Where Temple's bound loses for ¹Σg⁺, ³Σu⁺ and ¹Σu⁺ in two electrons on charges 3/2, 1 and 3/2 (line, R = 2.5 bohr)

Two electrons move in the continuum around fixed point charges: X(1), X(2) and X(3) lie on a line in that order, with spacing R, where R = 2.5. In atomic units Ĥ = h₁ + h₂ + 1/r₁₂, with h = −∇²/2 − (3/2)/r_X(1) − 1/r_X(2) − (3/2)/r_X(3). Energies omit the Coulomb energy among the centres, 2·(3/2)/2.5 + (9/4)/5 = 1.65. The point group is D∞h, of whose rotations about the z axis only multiples of 45° are used to sort the states. In each of the sectors ¹Σg⁺ (totally symmetric), ³Σu⁺ (transforming like z) and ¹Σu⁺, the levels are E₀ ≤ E₁ ≤ …, with each multiplet counted once. How is a trial function's residual spread over kinetic energy, and what does weighting it gain?

Bounds are rounded outwards (lower ones and ρ down, upper ones up), and gaps and percentages come from the printed numbers. Gaps, w and w·m are rounded up, and shares of ‖r‖² down.

Certified lower bounds on the levels of h include −1.9057 (1σg), −1.8306 (1σu), −1.4732 (2σg) and −0.7675 (2σu). Their sums bound the levels of Ĥ, as the repulsion is positive. Bazley's projection, 1/r₁₂ ≥ (Q r₁₂ Q)⁻¹ with Q spanned by the pairs of 30 orbitals, restores part of it:

sector | some low configurations without repulsion | Bazley's E₀ ≥ | Bazley's E₁ ≥
¹Σg⁺ | (1σg)² −3.8114, (1σu)² −3.6612, 1σg 2σg −3.3789 | −3.5067 | −3.1147
³Σu⁺ | 1σg 1σu −3.7363, 1σu 2σg −3.3038, 1σg 2σu −2.6732 | −3.4993 | −2.9572
¹Σu⁺ | 1σg 1σu −3.7363, 1σu 2σg −3.3038, 1σg 2σu −2.6732 | −3.1331 | −2.7451

For a normalized ψ of K symmetrized correlated Gaussians, λ = ⟨Ĥ⟩ is an upper bound and r = (Ĥ − λ)ψ is the residual. If λ < ρ ≤ E₁, then (Ĥ − E₀)(Ĥ − ρ) ≥ 0, which gives Temple's E₀ ≥ λ − ‖r‖²/(ρ − λ). Even with half its kinetic energy, h is certified to stay above −3.6. So with T the electrons' kinetic energy and any s > 0, Ĥ + c ≥ (T + s)/2 for c = 7.2 + s/2. Dividing the product by Ĥ + c discounts the residual's short wavelengths, and gives the weighted bound E₀ ≥ λ − μ(ρ + c)/(ρ − λ) for a certified μ ≥ 2⟨r|(T + s)⁻¹|r⟩. Both norms are rounded up far enough to cover the rounding of λ.

Both norms come from m(t) = ⟨r|exp(−tT)|r⟩, in which kinetic energies above about 1/t are damped: ‖r‖² = m(0), and μ must be at least 2∫exp(−st)m(t)dt over t > 0. That integrand is convex, so trapezoids overestimate it, and any μ ≥ Σ w·m will do. The weight w is exp(−st) times the lengths of the intervals beside t, with 2/s for the unbounded one. Each sector's first table has m for several bases, and that sum for the largest, all rounded up. Its second compares some smaller bases' gaps with their error, estimated by the height δ of their λ above the best one.

¹Σg⁺ has ρ = −3.115, s = 2 and c = 8.2:

t | m, K = 16 | m, K = 64 | m, K = 256 | w | w·m
0 | 0.544 | 0.103 | 0.0207 | 1.00×10⁻⁶ | 2.07×10⁻⁸
1×10⁻⁶ | not computed | not computed | 0.00207 | 5.00×10⁻⁶ | 1.04×10⁻⁸
5×10⁻⁶ | not computed | not computed | 0.000421 | 1.90×10⁻⁵ | 8.00×10⁻⁹
2×10⁻⁵ | not computed | 0.0180 | 0.000134 | 9.50×10⁻⁵ | 1.28×10⁻⁸
0.0001 | not computed | 0.00704 | 4.92×10⁻⁵ | 0.000480 | 2.37×10⁻⁸
0.0005 | 0.105 | 0.00213 | 1.60×10⁻⁵ | 0.00190 | 3.04×10⁻⁸
0.002 | 0.0479 | 0.000707 | 6.07×10⁻⁶ | 0.00947 | 5.75×10⁻⁸
0.01 | 0.0171 | 0.000186 | 1.78×10⁻⁶ | 0.0471 | 8.39×10⁻⁸
0.05 | 0.00452 | 4.37×10⁻⁵ | 3.74×10⁻⁷ | 0.172 | 6.44×10⁻⁸
0.2 | 0.00110 | 8.76×10⁻⁶ | 6.40×10⁻⁸ | 0.637 | 4.08×10⁻⁸
1 | 8.93×10⁻⁵ | 8.21×10⁻⁷ | 5.45×10⁻⁹ | 0.244 | 1.33×10⁻⁹

The sum is at most 3.54×10⁻⁷. With μ = 3.54×10⁻⁷ and λ = −3.50501977 the gap is 3.54×10⁻⁷·5.085/0.39001977 ≤ 0.00000462, against Temple's 0.0207/0.39001977 ≤ 0.0531. So E₀ ∈ [−3.50502439, −3.50501977].

K | λ | δ | ‖r‖² | μ | Temple gap/δ | weighted gap/δ
4 | −3.473 | 0.0320 | 1.76 | 0.0487 | 154 | 22
8 | −3.4982 | 0.00682 | 1.15 | 0.0127 | 440 | 25
16 | −3.5034 | 0.00162 | 0.544 | 0.00324 | 865 | 26
32 | −3.50483 | 0.000190 | 0.321 | 0.000452 | 4334 | 31
64 | −3.505004 | 1.58×10⁻⁵ | 0.103 | 4.00×10⁻⁵ | 16715 | 33

³Σu⁺ has ρ = −2.958, s = 2 and c = 8.2:

t | m, K = 16 | m, K = 64 | m, K = 256 | w | w·m
0 | 0.500 | 0.0782 | 0.0205 | 1.00×10⁻⁶ | 2.05×10⁻⁸
1×10⁻⁶ | not computed | not computed | 0.00148 | 5.00×10⁻⁶ | 7.40×10⁻⁹
5×10⁻⁶ | not computed | not computed | 0.000243 | 1.90×10⁻⁵ | 4.62×10⁻⁹
2×10⁻⁵ | not computed | 0.00782 | 8.01×10⁻⁵ | 9.50×10⁻⁵ | 7.61×10⁻⁹
0.0001 | not computed | 0.00276 | 2.64×10⁻⁵ | 0.000480 | 1.27×10⁻⁸
0.0005 | 0.0759 | 0.000840 | 9.20×10⁻⁶ | 0.00190 | 1.75×10⁻⁸
0.002 | 0.0314 | 0.000281 | 3.81×10⁻⁶ | 0.00947 | 3.61×10⁻⁸
0.01 | 0.00867 | 7.04×10⁻⁵ | 1.17×10⁻⁶ | 0.0471 | 5.52×10⁻⁸
0.05 | 0.00175 | 1.73×10⁻⁵ | 2.16×10⁻⁷ | 0.172 | 3.72×10⁻⁸
0.2 | 0.000418 | 3.12×10⁻⁶ | 2.73×10⁻⁸ | 0.637 | 1.74×10⁻⁸
1 | 3.67×10⁻⁵ | 2.62×10⁻⁷ | 1.44×10⁻⁹ | 0.244 | 3.52×10⁻¹⁰

The sum is at most 2.17×10⁻⁷. With μ = 2.17×10⁻⁷ and λ = −3.49814876 the gap is 2.17×10⁻⁷·5.242/0.54014876 ≤ 0.00000211, against Temple's 0.0205/0.54014876 ≤ 0.0380. So E₀ ∈ [−3.49815087, −3.49814876].

K | λ | δ | ‖r‖² | μ | Temple gap/δ | weighted gap/δ
1 | −3.263 | 0.235 | 3.02 | 0.354 | 42 | 26
2 | −3.428 | 0.0701 | 2.68 | 0.113 | 81 | 18
4 | −3.470 | 0.0281 | 1.77 | 0.0463 | 123 | 17
8 | −3.4932 | 0.00495 | 1.17 | 0.0108 | 442 | 21

¹Σu⁺ has ρ = −2.746, s = 2 and c = 8.2:

t | m, K = 16 | m, K = 64 | m, K = 256 | w | w·m
0 | 0.667 | 0.122 | 0.0192 | 5.00×10⁻⁶ | 9.60×10⁻⁸
5×10⁻⁶ | not computed | not computed | 0.000936 | 2.00×10⁻⁵ | 1.88×10⁻⁸
2×10⁻⁵ | not computed | not computed | 0.000350 | 9.50×10⁻⁵ | 3.33×10⁻⁸
0.0001 | not computed | 0.0153 | 0.000103 | 0.000480 | 4.95×10⁻⁸
0.0005 | 0.268 | 0.00532 | 3.35×10⁻⁵ | 0.00190 | 6.37×10⁻⁸
0.002 | 0.123 | 0.00190 | 1.41×10⁻⁵ | 0.00947 | 1.34×10⁻⁷
0.01 | 0.0381 | 0.000521 | 4.80×10⁻⁶ | 0.0471 | 2.27×10⁻⁷
0.05 | 0.0101 | 0.000129 | 1.11×10⁻⁶ | 0.172 | 1.91×10⁻⁷
0.2 | 0.00237 | 2.75×10⁻⁵ | 1.82×10⁻⁷ | 0.637 | 1.16×10⁻⁷
1 | 0.000186 | 1.69×10⁻⁶ | 9.60×10⁻⁹ | 0.244 | 2.35×10⁻⁹

The sum is at most 9.32×10⁻⁷. With μ = 9.32×10⁻⁷ and λ = −3.1174999 the gap is 9.32×10⁻⁷·5.454/0.3714999 ≤ 0.0000137, against Temple's 0.0192/0.3714999 ≤ 0.0517. So E₀ ∈ [−3.1175136, −3.1174999].

K | λ | δ | ‖r‖² | μ | Temple gap/δ | weighted gap/δ
1 | −2.855 | 0.262 | 1.94 | 0.341 | 68 | 65
2 | −2.990 | 0.127 | 1.87 | 0.165 | 60 | 29
4 | −3.068 | 0.0495 | 1.55 | 0.0728 | 97 | 25
8 | −3.100 | 0.0175 | 1.27 | 0.0321 | 205 | 28

At most 2.72 m(t) of ‖r‖² can lie at kinetic energies T < 1/t, so the rest lies higher. That share is shown for the largest basis, using a lower bound on its ‖r‖². The table also gives the factors by which the error and the two norms fall as K grows, and the enclosure's width relative to the ionization energy (the ion's ground energy, from a separate trial function, less this level's upper bound: −1.905 + 3.505 = 1.600 for ¹Σg⁺, −1.905 + 3.498 = 1.593 for ³Σu⁺, −1.905 + 3.117 = 1.212 for ¹Σu⁺).

sector | share of ‖r‖² | K | δ falls by | μ by | ‖r‖² by | width | seconds for the largest basis
¹Σg⁺ | 1 − 2.72·0.00207/0.0206 ≥ 72% at T > 1000000 | 16 → 64 | 103 | 81 | 5.3 | 0.00029% | 30
³Σu⁺ | 1 − 2.72·0.00148/0.0203 ≥ 80% at T > 1000000 | 2 → 8 | 14 | 10 | 2.3 | 0.00013% | 30
¹Σu⁺ | 1 − 2.72·0.000936/0.0191 ≥ 86% at T > 200000 | 2 → 8 | 7.3 | 5.1 | 1.5 | 0.0011% | 29